Casimir inequalities for the spin-(½, 5/2, 5/2) Heisenberg three-leg triangular strip

Each cell n ∈ ℤ has spins aₙ, bₙ and cₙ of lengths ½, 5/2 and 5/2 (ħ = 1), and

H = Σₙ [aₙ·aₙ₊₁ + bₙ·bₙ₊₁ + cₙ·cₙ₊₁ + aₙ·bₙ + bₙ·cₙ + bₙ·aₙ₊₁ + cₙ·bₙ₊₁].

Bound the ground-state energy per cell, e, in exact rationals by adding angular momenta.

Bounds are rounded outwards (lower ones down, upper ones up), but a fraction's decimal after ≈ is rounded to the nearest. The gap and percentages come from the printed bounds, and the one after “at most” is rounded up.

Averaged over n, let x = ⟨aₙ·aₙ₊₁⟩, y = ⟨bₙ·bₙ₊₁⟩, z = ⟨cₙ·cₙ₊₁⟩, u = ⟨aₙ·bₙ + bₙ·aₙ₊₁⟩/2 and v = ⟨bₙ·cₙ + cₙ·bₙ₊₁⟩/2, so that e = x + y + z + 2u + 2v. A block here is two groups of spins, with one coupling inside each and one between them. The pairs in a group of total length A add up to [A(A + 1) − Σs(s + 1)]/2, and groups of lengths A ≥ B have a scalar product in [−B(A + 1), AB]. A block's lowest level, averaged over its images under the lattice's symmetries, is a linear inequality on the means, and a linear program combines these.

Single bonds give x ≥ −3/4, y ≥ −35/4, z ≥ −35/4, u ≥ −7/4 and v ≥ −35/4, so e ≥ −3/4 − 35/4 − 35/4 − 7/2 − 35/2 = −157/4 = −39.25.

Blocks of three spins:
- With a₁ + a₂ of length 0 or 1, 2 b₁·(a₁ + a₂) + 7 a₁·a₂ is at least 0 − 21/4 = −21/4 or −7 + 7/4 = −21/4, so 7x + 4u ≥ −21/4 (the last optimum had −49/4).
- b₂·(b₁ + b₃) ≥ −5/2×(5 + 1), so y ≥ −15/2 (was −35/4).
- With b₁ + b₂ of length 0, 1, 2, 3, 4 or 5, 4 a₂·(b₁ + b₂) + b₁·b₂ is at least −35/4, −47/4, −47/4, −43/4, −35/4 or −23/4, so y + 8u ≥ −47/4 (was −91/4).
- With b₁ + b₂ of length 0, 1, 2, 3, 4 or 5, 4 c₁·(b₁ + b₂) + 7 b₁·b₂ is at least −245/4, −273/4, −273/4, −237/4, −165/4 or −65/4, so 7y + 8v ≥ −273/4 (was −525/4).
- With c₁ + c₂ of length 0, 1, 2, 3, 4 or 5, 4 b₂·(c₁ + c₂) + 7 c₁·c₂ is at least −245/4, −273/4, −273/4, −237/4, −165/4 or −65/4, so 7z + 8v ≥ −273/4 (was −525/4).
Then e = (1/7)(7x + 4u) + (1/14)y + (5/28)(y + 8u) + (3/28)(7y + 8v) + (1/7)(7z + 8v) ≥ −3/4 − 15/28 − 235/112 − 117/16 − 39/4 = −1145/56 ≈ −20.4464. An optimal point is x = −25/56, y = −15/2, z = −15/2, u = −17/32, v = −63/32.

Blocks of up to four spins:
- With b₁ + b₂ of length 0, 1, 2, 3, 4 or 5, (b₁ + b₂)·(c₁ + a₂) + 2 b₁·b₂ is at least −35/2, −39/2, −39/2, −35/2, −25/2 or −11/2, so y + u + v ≥ −39/4 (was −10).
- c₂·(c₁ + c₃) ≥ −5/2×(5 + 1), so z ≥ −15/2.
Then e = (1/7)(7x + 4u) + (3/49)(y + 8u) + (46/49)(y + u + v) + (1/14)z + (13/98)(7z + 8v) ≥ −3/4 − 141/196 − 897/98 − 15/28 − 507/56 = −7923/392 ≈ −20.2117. An optimal point is x = −167/392, y = −101/14, z = −15/2, u = −127/224, v = −63/32. Such blocks of five or six gain nothing in x, y, z, u and v alone.

Bring in the uncoupled p = ⟨bₙ·cₙ₊₁ + cₙ·bₙ₊₂⟩/2 and q = ⟨cₙ·cₙ₊₂⟩, which must cancel in the end:
- Of the 11 choices of length for c₁ + b₂ + b₃ + c₃, 12 c₂·(c₁ + b₂ + b₃ + c₃) + 5 (c₁·b₂ + c₁·b₃ + c₁·c₃ + b₂·b₃ + b₂·c₃ + b₃·c₃) is least at 5 and 6, the first giving −180 − 25/2 = −385/2, so 5y + 24z + 34v + 10p + 5q ≥ −385/2.
- Of the 36 choices of length for c₁ + c₃ and b₂ + b₃, −3 (c₁ + c₃)·(b₂ + b₃) + c₁·c₃ + 5 b₂·b₃ is least at (0, 0), (5, 2) and (5, 3), the first giving 0 − 35/4 − 175/4 = −105/2, so 5y − 6v − 6p + q ≥ −105/2.
- With c₁ + b₂ of length 0, 1, 2, 3, 4 or 5, −8 c₃·(c₁ + b₂) + 5 c₁·b₂ is at least −175/4, −235/4, −275/4, −295/4, −295/4 or −275/4, so 5v − 8p − 8q ≥ −295/4.
- b₁·c₂ ≤ 5/2×5/2, so p ≤ 25/4.
Then e = (1/7)(7x + 4u) + (1/24)(5y + 24z + 34v + 10p + 5q) + (2789/26082)(y + 8u) + (7474/13041)(y + u + v) + (2329/104328)(5y − 6v − 6p + q) + (376/13041)(5v − 8p − 8q) − (97/1863)p ≥ −3/4 − 385/48 − 131083/104328 − 48581/8694 − 11645/9936 − 27730/13041 − 2425/7452 = −2007161/104328 ≈ −19.2389.

Bring in the uncoupled r = ⟨aₙ·bₙ₊₁ + bₙ·aₙ₊₂⟩/2 and t = ⟨bₙ·bₙ₊₂⟩, which must cancel in the end:
- With a₁ + b₁ + b₂ of length ½, 3/2, 5/2, 7/2, 9/2 or 11/2, 5 a₂·(a₁ + b₁ + b₂) + a₁·b₁ + a₁·b₂ + b₁·b₂ is at least −25/2, −27/2, −27/2, −25/2, −21/2 or −15/2, so 5x + y + 11u + r ≥ −27/2.
- With b₁ + a₂ + a₃ + b₃ of length 0, 1, 2, 3, 4, 5 or 6, 2 b₂·(b₁ + a₂ + a₃ + b₃) + b₁·a₂ + b₁·a₃ + b₁·b₃ + a₂·a₃ + a₂·b₃ + a₃·b₃ is at least −19/2, −31/2, −41/2, −47/2, −49/2, −49/2 or −47/2, so x + 4y + 6u + 2r + t ≥ −49/2.
- Of the 11 choices of length for b₁ + c₁ + c₂ + b₃, 12 b₂·(b₁ + c₁ + c₂ + b₃) + 5 (b₁·c₁ + b₁·c₂ + b₁·b₃ + c₁·c₂ + c₁·b₃ + c₂·b₃) is least at 5 and 6, the first giving −180 − 25/2 = −385/2, so 24y + 5z + 34v + 10p + 5t ≥ −385/2.
- With b₁ + c₁ of length 0, 1, 2, 3, 4 or 5, −8 b₃·(b₁ + c₁) + 5 b₁·c₁ is at least −175/4, −235/4, −275/4, −295/4, −295/4 or −275/4, so 5v − 8p − 8t ≥ −295/4.
- a₁·b₂ ≤ ½×5/2, so r ≤ 5/4.
Then e = (366/3211)(5x + y + 11u + r) + (296/3211)(x + 4y + 6u + 2r + t) + (155/3211)(7x + 4u) + (2371/61009)(5y + 24z + 34v + 10p + 5q) + (821/61009)(24y + 5z + 34v + 10p + 5t) + (11855/488072)(5v − 8p − 8q) + (9729/488072)(5v − 8p − 8t) − (544/3211)p − (958/3211)r ≥ −4941/3211 − 7252/3211 − 3255/12844 − 912835/122018 − 316085/122018 − 3497225/1952288 − 2870055/1952288 − 3400/3211 − 2395/6422 = −241667/12844 ≈ −18.8156.

All two-group blocks of up to six among seven consecutive spins (ordered a₁, b₁, c₁, a₂, …), with 13 unknowns, give e ≥ −18.5001 from 13 inequalities, a separate certificate that is not printed. The uncoupled p, q, r and t were picked with hindsight, by trying subsets of the means in this program's certificate.

From above, take products of blocks in which two groups at full length are coupled to their least total spin. The projection theorem gives the moments, and a bond between blocks has their product. Periods of 1, 2 and 3 cells were searched.
- Single spins, repeated every two cells: point a₁, c₁, b₂ up and b₁, a₂, c₂ down. Then x = −1/4, y = −25/4, z = −25/4, u = (−2×5/4 + 2×5/4)/4 = 0 and v = (−2×25/4 + 2×25/4)/4 = 0, so e ≤ −51/4 = −12.75.
- Pairs, repeated every two cells: couple a₁ with a₂ to a singlet, so that ⟨a₁·a₂⟩ = −3/4; point b₁, c₂ up and c₁, b₂ down. Then x = (−3/4 + 0)/2 = −3/8, y = −25/4, z = −25/4, u = 0 and v = (−2×25/4 + 2×25/4)/4 = 0, so e ≤ −103/8 = −12.875.
- Up to four spins, repeated every two cells: couple b₁ + c₂ + a₃ (spin 11/2) with b₂ to total spin 3, pointing up, so that, for example, ⟨b₁·b₂⟩ = −325/44, ⟨b₂·a₃⟩ = −65/44, ⟨bᶻ₁⟩ = 195/88, ⟨aᶻ₃⟩ = 39/88 and ⟨bᶻ₂⟩ = −15/8; point c₁, a₂ down. Then x = −39/176, y = (−325/44 − 2925/704)/2 = −8125/1408, z = −975/176, u = (7605/7744 + 15/16 − 195/176 − 65/44)/4 = −5155/30976 and v = (−975/176 − 325/44 + 75/16 + 38025/7744)/4 = −25775/30976, so e ≤ −209537/15488 ≈ −13.5290.

Numerically, locally translation-invariant density matrices on 7 spins certify e ≥ −18.969 (6 s for the best cluster tried), and a matrix-product state of bond dimension 32 certifies e ≤ −16.703 (2 s). The gap between the rational bounds −18.5001 (from all two-group blocks) and −209537/15488 is 4.97, about 30% of |e| ≈ 16.703. By the numerical bounds, the rational lower bound's own error is at most 37% of that gap.

The matrix-product state has x = −0.187, y = −5.508, z = −5.604, u = −0.484, v = −2.218, p = 4.629, q = 1.811, r = 0.930 and t = 1.751 (uncertified). Its excess over −241667/12844, which includes its own error, is the sum of each inequality's slack times its multiplier:

inequality | slack | multiplier | product
5x + y + 11u + r ≥ −27/2 | 2.663 | 366/3211 | 0.304
x + 4y + 6u + 2r + t ≥ −49/2 | 2.988 | 296/3211 | 0.275
7x + 4u ≥ −21/4 | 2.005 | 155/3211 | 0.097
5y + 24z + 34v + 10p + 5q ≥ −385/2 | 10.397 | 2371/61009 | 0.404
24y + 5z + 34v + 10p + 5t ≥ −385/2 | 11.921 | 821/61009 | 0.160
5v − 8p − 8q ≥ −295/4 | 11.140 | 11855/488072 | 0.271
5v − 8p − 8t ≥ −295/4 | 11.620 | 9729/488072 | 0.232
p ≤ 25/4 | 1.621 | 544/3211 | 0.275
r ≤ 5/4 | 0.320 | 958/3211 | 0.095

These products, from the rounded means, add up to 2.113.